Ising network of six spins with a mode that stretches two bonds

With Pauli matrices X, Y, Z, and no cut-off on the quanta, whose energy is the unit,
H = h + a†a + gV(a + a†), g = 0.4,
h = 0.25(X₁ + X₂ + X₃ + X₄ + X₅ + X₆) + 0.5(Z₁Z₂ + Z₁Z₄ + Z₂Z₃ + Z₂Z₄ + Z₂Z₅ + Z₂Z₆ + Z₃Z₄ + Z₄Z₅ + Z₄Z₆),
V = Z₁Z₂ + Z₄Z₅.
Enclose the lowest energy E.

Bounds are rounded outwards (lower ones down, upper ones up). Gaps come from the printed numbers.

h has the lowest level −3.668. With |A|² = A†A, dropping |a + gV|² leaves h − 0.16V² ≥ −4.2854, where
V² = 2 + 2Z₁Z₂Z₄Z₅.
The bound ignores the commutators
C = [h, V] = −0.5i(Y₁Z₂ + Z₁Y₂ + Y₄Z₅ + Z₄Y₅),
D = [V, C] = −X₁ − X₂ − X₄ − X₅,
C†C = 1 + 0.5(X₁X₂ + X₄X₅) + 0.5(Y₁Z₂Y₄Z₅ + Y₁Z₂Z₄Y₅ + Z₁Y₂Y₄Z₅ + Z₁Y₂Z₄Y₅).

Eigenstates have ⟨[H, Va]⟩ = ⟨(C − V)a − gV²⟩ = 0. Adding cg times this and its adjoint turns the square into |a + g(1 − c)V − gcC|², and leaves h − g²[(1 + c²)V² − c(1 − c)D + c²C†C]. Its lowest level, a lower bound on E for any c, is at least −4.2836 at c = 0.02, −4.2830 at 0.03, −4.2823 at 0.05, −4.2838 at 0.1 and −4.2899 at 0.15 (near the best of eleven values tried, 20 ms in all). For c = 0.05 the operator is
h − 0.1604V² + 0.0076D − 0.0004C†C = −0.3212 + 0.2424(X₁ + X₂ + X₄ + X₅) + 0.25(X₃ + X₆) − 0.0002(X₁X₂ + X₄X₅) + 0.5(Z₁Z₂ + Z₁Z₄ + Z₂Z₃ + Z₂Z₄ + Z₂Z₅ + Z₂Z₆ + Z₃Z₄ + Z₄Z₅ + Z₄Z₆) − 0.0002(Y₁Z₂Y₄Z₅ + Y₁Z₂Z₄Y₅ + Z₁Y₂Y₄Z₅ + Z₁Y₂Z₄Y₅) − 0.3208Z₁Z₂Z₄Z₅.

The adiabatic bound works with the coordinate q = (a + a†)/2 instead. The zero-point energy of an oscillator of frequency κ gives a†a ≥ (1 − κ²)q² − (1 − κ)/2, and what is left can be minimized at each q. The lowest level of h + 0.8qV is concave in q, so it lies above its chords, and its slope is at most 1.6 in size. At q = −1, −0.8, …, 1 it is at least −2.775, −2.614, −2.797, −3.072, −3.366, −3.669, −3.975, −4.285, −4.597, −4.91, −5.225. With κ = 0.3 the worst piece is −3.65 − 1.575q + 0.91q² − 0.35, at q ≈ 0.865, so E ≥ −4.682. A finer and wider grid gives −4.6812 at κ = 0.3, and a coherent state at q = 0.8 gives E ≤ −4.269.

Ritz gives −4.088 with 1 quantum, −4.223 with 2, −4.2714 with 4 and −4.2731710 with 8. From below, E ≥ x if every 64×64 pivot Fₙ = h + n − x − (n + 1)g²VFₙ₊₁⁻¹V is positive, where a completed square shows Fₙ ≥ n/2 for large n. With that and Ritz at 16 quanta, E is in [−4.2731713, −4.2731712] (0.1 s). Relative to the shift from h's level (≈ 0.605) the gaps are 2.0% (square), 1.5% (commutator) and 67% (adiabatic).

uncertified means | h | V² | D | C†C
lowest level at c = 0 | −3.66 | 3.89 | 0.68 | 1.03
at c = 0.05 | −3.66 | 3.89 | 0.66 | 1.03
Ritz state, with ⟨a†a⟩ ≈ 0.61 | −3.65 | 3.91 | 0.58 | 1.03

As g varies, with the lower bounds on the left:
g | square | commutator (c) | adiabatic (κ) | E | coherent state
0.1 | −3.707 | −3.707 (0.05) | −3.870 (0.8) | [−3.706, −3.705] | −3.704
0.2 | −3.822 | −3.821 (0.05) | −4.100 (0.6) | [−3.817, −3.816] | −3.815
0.3 | −4.014 | −4.012 (0.05) | −4.365 (0.45) | [−4.006, −4.005] | −4.002
0.4 | −4.286 | −4.283 (0.05) | −4.682 (0.3) | [−4.274, −4.273] | −4.269
0.6 | −5.068 | −5.064 (0.05) | −5.507 (0.15) | [−5.052, −5.051] | −5.048
0.8 | −6.173 | −6.169 (0.03) | −6.631 (0.1) | [−6.157, −6.156] | −6.153